Magnetization curves of an Ising model on the fcc lattice, with J₁, J₂, J₄ and J₅

The infinite fcc lattice consists of the integer points (x, y, z) with x + y + z even, with metric R² = x² + y² + z². Each site has a spin σ = ±1, and H = Σ J σᵢσⱼ, counting each pair once, with couplings labelled by symmetry class.

class | R² | example | pairs per site
1 | 2 | (0,0,0) to (1,1,0) | 6
2 | 4 | (0,0,0) to (2,0,0) | 3
4 | 8 | (0,0,0) to (2,2,0) | 6
5 | 10 | (0,0,0) to (3,1,0) | 12

Bound the least energy per site E₀ at each magnetization M from 0 to 1/3, for (J₁, J₂, J₄, J₅) = (12, 4, 3, 2).

With spatial averages M = ⟨σ⟩ and C = ⟨σᵢσⱼ⟩, the energy per site is E = 6J₁C₁ + 3J₂C₂ + 6J₄C₄ + 12J₅C₅. An inequality that holds in every state of a small cluster can be averaged over all the cluster's symmetry images. That makes it a linear constraint on these moments in any configuration, periodic or not. Below, a, b, c, … are the values on a cluster's sites, in order, and brackets give the classes of their pairs. Coexisting domains of two structures attain the chord between their points (M, E). Kanamori's method proves a chord to be E₀ by writing E minus the chord as a sum of nonnegative terms.

For (12, 4, 3, 2), E = 72C₁ + 12C₂ + 18C₄ + 24C₅. A search of periodic cells suggests these structures, with moments (M, C₁, C₂, C₄, C₅):
I: σ = −1 only where 2x + z ≡ 0, 1 mod 4 (4-site cell, chalcopyrite-like order); (0, −1/3, 1/3, −1/3, −1/3); E = −34
II: σ = −1 only at (0,0,0), (1,3,0), (3,3,0), (0,1,1), (2,1,1), (3,2,1), (0,0,2), (2,0,2), (1,3,2), (2,1,3), (1,2,3), (3,2,3), with periods (4,0,0), (0,4,0), (0,0,4) (32-site cell); (1/4, −1/6, 1/6, −1/6, −1/6); E = −17
III: σ = −1 only at (2,1,−1), (1,2,−1), (2,3,−1), (0,0,0), (3,1,0), (3,3,0), (1,0,1), (1,2,1), (0,0,2), (3,1,2), (3,3,2), (2,1,3), (1,2,3), (2,3,3), (0,0,4), (0,2,4), with periods (4,0,0), (0,4,0), (0,0,6) (48-site cell); (1/3, −1/9, 5/18, −1/9, −1/12); E = −26/3

On the regular tetrahedron a (0,0,0), b (2,2,0), c (2,0,2), d (0,2,2) [all pairs in class 4], ⟨(a+b+c+d−1)²⟩ = 5 − 8M + 12C₄ ≥ 1, as the sum is odd, so L₁ = 1 − 2M + 3C₄ ≥ 0.
On the tetrahedron a (0,0,0), b (3,1,0), c (3,0,1), d (0,1,1) [ad, bc in class 1; ab, ac, bd, cd in 5], ⟨(a+b+c+d−1)²⟩ = 5 − 8M + 4C₁ + 8C₅ ≥ 1, so L₂ = 1 − 2M + C₁ + 2C₅ ≥ 0.
On the regular tetrahedron a (0,0,0), b (1,1,0), c (1,0,1), d (0,1,1) [all pairs in class 1], ⟨(a+b+c+d−1)²⟩ = 5 − 8M + 12C₁ ≥ 1, so L₃ = 1 − 2M + 3C₁ ≥ 0.
On the regular octahedron a (1,0,−1), b (1,−1,0), c (0,0,0), d (2,0,0), e (1,1,0), f (1,0,1) [ab, ac, ad, ae, bc, bd, bf, ce, cf, de, df, ef in 1; af, be, cd in 2], ⟨(a+b+c+d+e+f−1)²⟩ = 7 − 12M + 24C₁ + 6C₂ ≥ 1, so L₄ = 1 − 2M + 4C₁ + C₂ ≥ 0.
Chord I–II is exact, as E − (68M − 34) = 6L₁ + 12L₂ + 4L₃ + 12L₄ ≥ 0.
On a (0,−2,0), b (2,−2,0), c (−1,−1,0), d (1,−1,0), e (3,−1,0), f (0,0,0), g (2,0,0), k (−1,1,0), l (1,1,0), m (3,1,0), o (0,2,0), p (2,2,0), add these lines, whose means follow the arrows:
  −4(a + b + c + e + k + m + o + p) − 8(d + f + g + l) → −64M
  3(df + dg + fl + gl) + ac + ad + bd + be + cf + eg + fk + gm + ko + lo + lp + mp → 24C₁
  2(dl + fg) + ab + af + bg + cd + ck + de + em + fo + gp + kl + lm + op → 16C₂
  2(ag + bf + cl + dk + dm + el + fp + go) → 16C₄
  2(al + bl + cg + do + dp + ef + fm + gk) + ae + ak + bc + bm + co + ep + kp + mo → 24C₅
Over 2¹² states the least sum is −24, so L₅ = 3 − 8M + 3C₁ + 2C₂ + 2C₄ + 3C₅ ≥ 0.
On a cluster of 18 sites, optimized weights (not listed), checked on all 2¹⁸ states, give L₆ = 71 − 170M + 108C₁ + 15C₂ + 24C₄ + 24C₅ ≥ 0.
Chord II–III is not proved: E − (100M − 986/23) = (34/23)L₁ + (66/23)L₂ + (278/23)L₃ + (108/23)L₅ + (4/23)L₆ ≥ 0 falls 20/23 short.

So in a field, with energy E − hM, M = 0 for 0 < h < 68. This leaves out the structures next to an unproved chord. A linear program at fixed M also bounds E₀, starting from the range that the one-site moment leaves each term alone (Fréchet's inequalities). The table gives its bound at the M of I, II and III as larger clusters are admitted, and the worst gap there, relative to the 34 by which I beats a random arrangement with the same M, which has E = 0.

M | 0 | 1/4 | 1/3 | gap
each term alone (Fréchet) | −126 | −63 | −42 | 271%
plus L on ≤ 4 sites | −50 | −25 | −50/3 | 47%
plus L on ≤ 6 sites | −34 | −17 | −34/3 | 7.8%
plus L on ≤ 12 sites | −34 | −17 | −28/3 | 2.0%
plus L on ≤ 18 sites | −34 | −17 | −28/3 | 2.0%

The searches whose results were kept took 3 s.